Sharing out the kinetic energy in H₉⁸⁺ as a capped square prism

Nuclei 1–4 (charge 1) are at height z = 0.3, 0.42 from the z axis, at azimuths 0°, 90°, 180° and 270°; nuclei 5–8 (charge 1) are at height z = −0.3, 0.42 from the z axis, at azimuths 0°, 90°, 180° and 270°; nucleus 9 (charge 1) is at (0,0,0.9). They are held fixed. An electron in ℝ³, at distances r₁, …, r₉ from them, has H = −½Δ − 1/r₁ − … − 1/r₉ in atomic units. How well do fragments of fewer than 9 nuclei bound its ground energy E from below?

Bounds are rounded outwards (lower ones down, upper ones up). Gaps, and the percentages of them closed, come from the printed bounds.

The point group C₄v makes the sites within {1–4} and {5–8} equivalent. The distances are
site | to 1–4 | to 5–8 | to 9
1 | 0.594 (×2), 0.84 | 0.6, 0.844 (×2), 1.03 | 0.732
5 | 0.6, 0.844 (×2), 1.03 | 0.594 (×2), 0.84 | 1.27
9 | 0.732 (×4) | 1.27 (×4) | –

If H is an average of Hamiltonians with charges on fewer sites, E is at least the average of their ground energies, since H's ground state is a trial state for each of these fragments. If each fragment's weight is shared among its images under C₄v, it's enough to match the total charges 4 on {1–4}, 4 on {5–8} and 1 on {9}. Single atoms do best with charge 9 each and the weights 4/9, 4/9 and 1/9, which gives E ≥ −40.5. For more sites, a search with linear programs picks weights, and charges in steps of 0.5. Beyond pairs it skips some sets of sites, favouring the most spread out. Pairs are certified in spheroidal coordinates, larger fragments by Birman–Schwinger.

With nearest-neighbour pairs:
−½Δ − 4.5/r₁ − 4.5/r₂ (sites 0.594 apart) ≥ −19.50, weight 1/3
−½Δ − 4.5/r₁ − 4.5/r₉ (sites 0.732 apart) ≥ −17.64, weight 2/9
−½Δ − 4.5/r₅ − 4.5/r₆ (sites 0.594 apart) ≥ −19.50, weight 4/9
The charges add up: (1/3)(9) + (2/9)(4.5) = 4 on {1–4}; (4/9)(9) = 4 on {5–8}; (2/9)(4.5) = 1 on {9}. So E ≥ −(1/3)(19.50) − (2/9)(17.64) − (4/9)(19.50) ≥ −19.09.

With all pairs:
−½Δ − 4.5/r₁ − 4.5/r₃ (sites 0.84 apart) ≥ −16.55, weight 1/9
−½Δ − 4.5/r₁ − 4.5/r₇ (sites 1.03 apart) ≥ −15.12, weight 2/3
−½Δ − 4.5/r₅ − 4.5/r₉ (sites 1.27 apart) ≥ −13.97, weight 2/9
The charges add up: (1/9)(9) + (2/3)(4.5) = 4 on {1–4}; (2/3)(4.5) + (2/9)(4.5) = 4 on {5–8}; (2/9)(4.5) = 1 on {9}. So E ≥ −(1/9)(16.55) − (2/3)(15.12) − (2/9)(13.97) ≥ −15.03.

With triples:
−½Δ − 2.5/r₁ − 2.5/r₃ − 2.5/r₆ (sites 0.84, 0.844, 0.844 apart) ≥ −10.40, weight 2/21
−½Δ − 3/r₁ − 3/r₃ − 3/r₆ ≥ −13.33, weight 5/9
−½Δ − 3/r₁ − 3/r₆ − 3/r₈ (sites 0.844, 0.844, 0.84 apart) ≥ −13.33, weight 4/63
−½Δ − 3/r₅ − 3/r₇ − 3.5/r₉ (sites 0.84, 1.27, 1.27 apart) ≥ −12.02, weight 2/7
The charges add up: (2/21)(5) + (5/9)(6) + (4/63)(3) = 4 on {1–4}; (2/21)(2.5) + (5/9)(3) + (4/63)(6) + (2/7)(6) = 4 on {5–8}; (2/7)(3.5) = 1 on {9}. So E ≥ −(2/21)(10.40) − (5/9)(13.33) − (4/63)(13.33) − (2/7)(12.02) ≥ −12.68.

With quadruples:
−½Δ − 2/r₁ − 2.5/r₃ − 2/r₆ − 2/r₈ (sites 0.84, 0.844, 0.844, 0.844, 0.844, 0.84 apart) ≥ −11.48, weight 2/5
−½Δ − 2.5/r₁ − 2.5/r₃ − 2/r₆ − 2.5/r₈ ≥ −13.25, weight 1/5
−½Δ − 2/r₁ − 2/r₃ − 2.5/r₆ − 2/r₉ (sites 0.84, 0.844, 0.732, 0.844, 0.732, 1.27 apart) ≥ −11.16, weight 1/5
−½Δ − 2/r₁ − 2.5/r₆ − 2.5/r₈ − 3/r₉ (sites 0.844, 0.844, 0.732, 0.84, 1.27, 1.27 apart) ≥ −12.82, weight 1/5
The charges add up: (2/5)(4.5) + (1/5)(5) + (1/5)(4) + (1/5)(2) = 4 on {1–4}; (2/5)(4) + (1/5)(4.5) + (1/5)(2.5) + (1/5)(5) = 4 on {5–8}; (1/5)(2) + (1/5)(3) = 1 on {9}. So E ≥ −(2/5)(11.48) − (1/5)(13.25) − (1/5)(11.16) − (1/5)(12.82) ≥ −12.04.

All 9 nuclei together, with 13 Sturmian shells each, give −11.4855 ≤ E ≤ −11.4828 in 2.1 s. Gaps are measured from −11.4828.
fragments | site sets tried | lower | gap/(−E) | previous gap closed | added time
atoms | 3 | −40.5 | 253% | – | –
nearest-neighbour pairs | 3 | −19.09 | 66% | 74% | 0.2 s
all pairs | 9 | −15.03 | 31% | 53% | 0.6 s
triples | 8 | −12.68 | 10% | 66% | 12 s
quadruples | 7 | −12.04 | 4.9% | 53% | 32 s

By weight, the chosen pairs are 1.06 apart, against 0.816 over all 36 pairs. Searching again without one pair and its equivalents takes −15.03 to −15.95 for {1,7}, −15.84 for {5,9} and −15.28 for {1,3}. The pair bound lets each fragment choose its own state, with these uncertified moments:
state | ⟨−½Δ⟩ | ⟨1/r⟩ at 1–4 | ⟨1/r⟩ at 5–8 | ⟨1/r⟩ at 9
{1,3}, charges 4.5, 4.5 | 8.94 | 2.83 | – | –
{1,7}, charges 4.5, 4.5 | 8.86 | 2.66 | 2.66 | –
{5,9}, charges 4.5, 4.5 | 9.18 | – | 2.57 | 2.57
all 9 | 3.1 | 1.75 | 1.59 | 1.21
On average they pay 8.94 of kinetic energy for 24.0 of attraction, where the real state pays 3.1 for 14.6.